Temple's inequality by Wick ordering in three dimensions

(a) A particle in three dimensions has H = −∇² + V with V = x²z²/2 + y⁴/10 + z⁴/4 − y²z/5 + 4x² + y² + z² (ħ²/2m = 1). E₀ is its lowest energy. Enclose E₀ from the mean and variance of H in a Gaussian.
(b) As in (a), with V = x²z²/2 + y⁴/10 + z⁴/4 − y²z/2 + 4x² + y² + z².
(c) As in (a), with V = x²z²/2 + y⁴/10 + z⁴/4 − y²z + 4x² + y² + z².

Bounds are rounded outwards (lower ones down, upper ones up), and energy variances are rounded up. Gaps and percentages come from the rounded numbers as printed.

(a) The ground state is unchanged by every reversal of coordinates that keeps V; let E₁ be the next such level. With V₀ = 4x² + y² + 16z²/9,
  V − V₀ = (1/10)(y² − z)² + (1/4)(z² − 17/9)² + x²z²/2 + z²/15 − 289/324
V₀'s first such excited state is the one that grows as z times its Gaussian, at 2 + 1 + 4/3 + 8/3 = 7, so E₁ ≥ 7 − 289/324 > 61/10 = ρ. If E₁ ≥ ρ, then (H − E₀)(H − ρ) ≥ 0, so a state of mean energy η < ρ and variance σ² gives Temple's bounds η − σ²/(ρ − η) ≤ E₀ ≤ η.

If a Gaussian φ² gives x the variance α, the Wick powers :x²: = x² − α, :x³: = x³ − 3αx and :x⁴: = x⁴ − 6αx² + 3α² are orthogonal, with ⟨(:xⁿ:)²⟩ = n!αⁿ. Mixed powers are their products. In them, the constant term of Hφ/φ is η and the rest gives σ².

Take φ = e^(−x² − y²/2 − 3z²/4), with variances (1/4, 1/2, 1/3). Then
  Hφ/φ = x²z²/2 + y⁴/10 + z⁴/4 − y²z/5 − 5z²/4 + 9/2
    = (1/2):x²z²: + (1/10):y⁴: + (1/4):z⁴: − (1/5):y²z: + (1/6):x²: + (3/10):y²: − (5/8):z²: − (1/10):z: + 257/60
  σ² = (1/2)²(1/36) + (1/10)²(3/2) + (1/4)²(8/27) + (1/5)²(1/6) + (1/6)²(1/8) + (3/10)²(1/2) + (5/8)²(2/9) + (1/10)²(1/3) ≤ 0.186
with 47% of that from :z²:. So η = 257/60 and E₀ ≥ 257/60 − 0.186/(61/10 − 257/60) > 4.180.

Take φ = e^(−x² − 7y²/12 − 2z²/3), with variances (1/4, 3/7, 3/8). Then
  Hφ/φ = x²z²/2 + y⁴/10 + z⁴/4 − y²z/5 − 13y²/36 − 7z²/9 + 9/2
    = (1/2):x²z²: + (1/10):y⁴: + (1/4):z⁴: − (1/5):y²z: + (3/16):x²: − (131/1260):y²: − (13/144):z²: − (3/35):z: + 267251/62720
  σ² = (1/2)²(9/256) + (1/10)²(1944/2401) + (1/4)²(243/512) + (1/5)²(27/196) + (3/16)²(1/8) + (131/1260)²(18/49) + (13/144)²(9/32) + (3/35)²(3/8) ≤ 0.0655
with 45% of that from :z⁴:. So η = 267251/62720 and E₀ ≥ 267251/62720 − 0.0655/(61/10 − 267251/62720) > 4.225.

So 4.225 ≤ E₀ ≤ 4.262, a gap of 0.87% of the zero-point energy. Numerically (uncertified) E₀ ≈ 4.2531. On the same scale the lower bounds 4.180 and 4.225 miss it by 1.7% and 0.66%, and the upper bounds 4.284 and 4.262 by 0.73% and 0.21%.

(b) With V₀ = 4x² + 4y²/9 + 16z²/9,
  V − V₀ = (1/10)(y² − 5z²/4 + 55/36)² + (3/32)(z² − 19/9)² + x²z²/2 + (1/4)(yz − y)² − 211/324
V₀'s first such excited state is the one that grows as y² times its Gaussian, at 2 + 2/3 + 4/3 + 4/3 + 4/3 = 20/3, so E₁ ≥ 20/3 − 211/324 > 6 = ρ.

Take φ = e^(−x² − y²/2 − 3z²/4), with variances (1/4, 1/2, 1/3). Then
  Hφ/φ = x²z²/2 + y⁴/10 + z⁴/4 − y²z/2 − 5z²/4 + 9/2
    = (1/2):x²z²: + (1/10):y⁴: + (1/4):z⁴: − (1/2):y²z: + (1/6):x²: + (3/10):y²: − (5/8):z²: − (1/4):z: + 257/60
  σ² = (1/2)²(1/36) + (1/10)²(3/2) + (1/4)²(8/27) + (1/2)²(1/6) + (1/6)²(1/8) + (3/10)²(1/2) + (5/8)²(2/9) + (1/4)²(1/3) ≤ 0.239
with 36% of that from :z²:. So η = 257/60 and E₀ ≥ 257/60 − 0.239/(6 − 257/60) > 4.144.

Take φ = e^(−x² − 3y²/5 − 13z²/20), with variances (1/4, 5/12, 5/13). Then
  Hφ/φ = x²z²/2 + y⁴/10 + z⁴/4 − y²z/2 − 11y²/25 − 69z²/100 + 9/2
    = (1/2):x²z²: + (1/10):y⁴: + (1/4):z⁴: − (1/2):y²z: + (5/26):x²: − (19/100):y²: + (31/2600):z²: − (5/24):z: + 23051/5408
  σ² = (1/2)²(25/676) + (1/10)²(625/864) + (1/4)²(15000/28561) + (1/2)²(125/936) + (5/26)²(1/8) + (19/100)²(25/72) + (31/2600)²(50/169) + (5/24)²(5/13) ≤ 0.117
with 29% of that from :y²z:. So η = 23051/5408 and E₀ ≥ 23051/5408 − 0.117/(6 − 23051/5408) > 4.195.

So 4.195 ≤ E₀ ≤ 4.263, a gap of 1.6% of the zero-point energy. Numerically (uncertified) E₀ ≈ 4.2423. On the same scale the lower bounds 4.144 and 4.195 miss it by 2.3% and 1.1%, and the upper bounds 4.284 and 4.263 by 0.98% and 0.49%.

(c) With V₀ = 4x² + y²/4 + z²,
  V − V₀ = (1/10)(y² − 11z²/8 − z/2)² + (39/640)(z² − 44z/39 − 56/39)² + x²z²/2 + (11/40)(yz − 18y/11)² + 3y²/220 + (113/1560)(z − 154/113)² − 147/565
V₀'s first such excited state is the one that grows as y² times its Gaussian, at 2 + 1/2 + 1 + 1 + 1 = 11/2, so E₁ ≥ 11/2 − 147/565 > 26/5 = ρ.

Take φ = e^(−x² − y²/2 − z²/2), with variances (1/4, 1/2, 1/2). Then
  Hφ/φ = x²z²/2 + y⁴/10 + z⁴/4 − y²z + 4
    = (1/2):x²z²: + (1/10):y⁴: + (1/4):z⁴: − :y²z: + (1/4):x²: + (3/10):y²: + (7/8):z²: − (1/2):z: + 173/40
  σ² = (1/2)²(1/16) + (1/10)²(3/2) + (1/4)²(3/2) + (1/4) + (1/4)²(1/8) + (3/10)²(1/2) + (7/8)²(1/2) + (1/2)²(1/2) ≤ 0.935
with 41% of that from :z²:. So η = 173/40 and E₀ ≥ 173/40 − 0.935/(26/5 − 173/40) = 4559/1400 > 3.25.

Take φ = e^(−x² − 5y²/8 − 5z²/8), with variances (1/4, 2/5, 2/5). Then
  Hφ/φ = x²z²/2 + y⁴/10 + z⁴/4 − y²z − 9y²/16 − 9z²/16 + 9/2
    = (1/2):x²z²: + (1/10):y⁴: + (1/4):z⁴: − :y²z: + (1/5):x²: − (129/400):y²: + (13/80):z²: − (2/5):z: + 1067/250
  σ² = (1/2)²(1/25) + (1/10)²(384/625) + (1/4)²(384/625) + (16/125) + (1/5)²(1/8) + (129/400)²(8/25) + (13/80)²(8/25) + (2/5)²(2/5) ≤ 0.294
with 44% of that from :y²z:. So η = 1067/250 and E₀ ≥ 1067/250 − 0.294/(26/5 − 1067/250) > 3.95.

So 3.95 ≤ E₀ ≤ 4.27, a gap of 7.6% of the zero-point energy. Numerically (uncertified) E₀ ≈ 4.199. On the same scale the lower bounds 3.25 and 3.95 miss it by 23% and 5.9%, and the upper bounds 4.33 and 4.27 by 3.1% and 1.7%.